An image state outside a dielectric

The image charge is 0.5, and its plane lies β = 4 behind the wall, so v = 0.125/(z + 4). In atomic units H = −½ d²/dz² + V on the continuum z > 0, with a hard wall at 0 and V = −v. Enclose E, the lowest level.

Bounds are rounded outwards (lower ones down, upper ones up), and coefficients so as to lower each tangent and raise the parabola. Gaps and percentages come from the printed numbers.

Near 0, v ≈ 0.03125 − 0.007813z, and far out v ≈ 0.125/z − 0.5/z². Since V ≥ −0.125/z, the Coulomb level with no nodes, n = 1, gives E ≥ −0.125²/(2·1²) = −1/128. V is convex in 1/z, so it lies above its tangent at z = 13, −0.001731 − 0.0731/z. Hence E ≥ −0.001731 − 0.0731²/(2·1²) ≥ −0.004403. V is concave in z², so it lies below the parabola −0.00616 + 0.000002973z² that touches at z = 25. Its frequency is ω = √0.000005946, so E ≤ −0.00616 + 1.5ω ≤ −0.0025.

The positive function ψ = z (z + 4.9)^(0.4214) exp(−0.0871z) has
  Hψ/ψ = V − 0.003793205 + 0.0011/z + 0.12270394/(z + 4.9) + 0.12191102/(z + 4.9)².
Interval arithmetic shows that this exceeds −0.00384 everywhere, so by Barta's theorem E does too.
Some values, each from the unrounded v:
z | z·v | V | tangent | parabola | Hψ/ψ
0.6 | 0.0163 | −0.0272 | −0.124 | −0.00616 | −0.00279
2 | 0.0417 | −0.0208 | −0.0383 | −0.00615 | −0.00373
5 | 0.0694 | −0.0139 | −0.0164 | −0.00609 | −0.00382
10 | 0.0893 | −0.00893 | −0.00904 | −0.00586 | −0.00383
20 | 0.104 | −0.00521 | −0.00539 | −0.00497 | −0.00382
30 | 0.110 | −0.00368 | −0.00417 | −0.00348 | −0.00382
50 | 0.116 | −0.00231 | −0.00319 | 0.00127 | −0.00381
100 | 0.120 | −0.00120 | −0.00246 | 0.0236 | −0.00380

Temple's E ≥ ⟨H⟩ − variance/(ρ − ⟨H⟩) needs a floor ρ under all but one level. The tangent at z = 38, with n = 2, gives −0.000284 − 0.1024²/(2·2²) ≥ −0.001595. That is used as ρ. The trial φ = z (1 + 0.11z)exp(−0.11z) has Hφ = z (0.01815 − 0.0006655z)exp(−0.11z) + Vφ, so ⟨H⟩ ≈ 0.0025929 − 0.0063945 = −0.0038016, the first term being kinetic, with variance 1.84e-7. Subtracting 1.84e-7/0.00221 gives E ≥ −0.003885.

Lehmann's and Ritz's bounds from z (1 + αz)exp(−αz), with a geometric sequence of α chosen afresh in each row. The moments (uncertified) are Ritz's, and the variance is that of the mixture with the highest Temple bound. Gaps are relative to the binding at the best upper bound.
functions | first α | ratio | ⟨z⟩ | ⟨v⟩ | variance | lower | upper | gap/binding | seconds, given the α
1 | 0.11 | – | 19.5 | 0.00639 | 1.8e-7 | −0.003885 | −0.003801 | 0.022 | 0.01
2 | 0.089 | 2 | 21.6 | 0.00606 | 3.1e-8 | −0.003827 | −0.003815 | 0.0031 | 0.01
3 | 0.11 | 1.2 | 20.8 | 0.00615 | 8.1e-9 | −0.0038238 | −0.0038201 | 9.7e-4 | 0.02
5 | 0.06 | 1.5 | 20.9 | 0.00614 | 2.0e-10 | −0.003820888 | −0.003820798 | 2.4e-5 | 0.1
8 | 0.09 | 1.3 | 20.9 | 0.00614 | 4.7e-13 | −0.00382080384 | −0.00382080371 | 3.4e-8 | 0.02

So −0.00382080384 ≤ E ≤ −0.00382080371. Half of the variance comes from z < 5.2 with one function, and from z < 70 with 8. Relative to the binding energy, the earlier lower bounds fall short of the best upper one by 104% (Coulomb), 15% (tangent) and 0.50% (Barta). The state is bound by about 104 meV, 1.1 nm above the wall on average.

Varying β:
β | tangent | parabola | lower | upper
1.4 | −0.00598 | −0.00302 | −0.0053559 | −0.0053558
2.8 | −0.00498 | −0.00271 | −0.0043569 | −0.0043568
4 | −0.004403 | −0.0025 | −0.0038209 | −0.0038208
5.6 | −0.003847 | −0.002291 | −0.0033227 | −0.0033226
11.2 | −0.002759 | −0.001794 | −0.0023765 | −0.0023764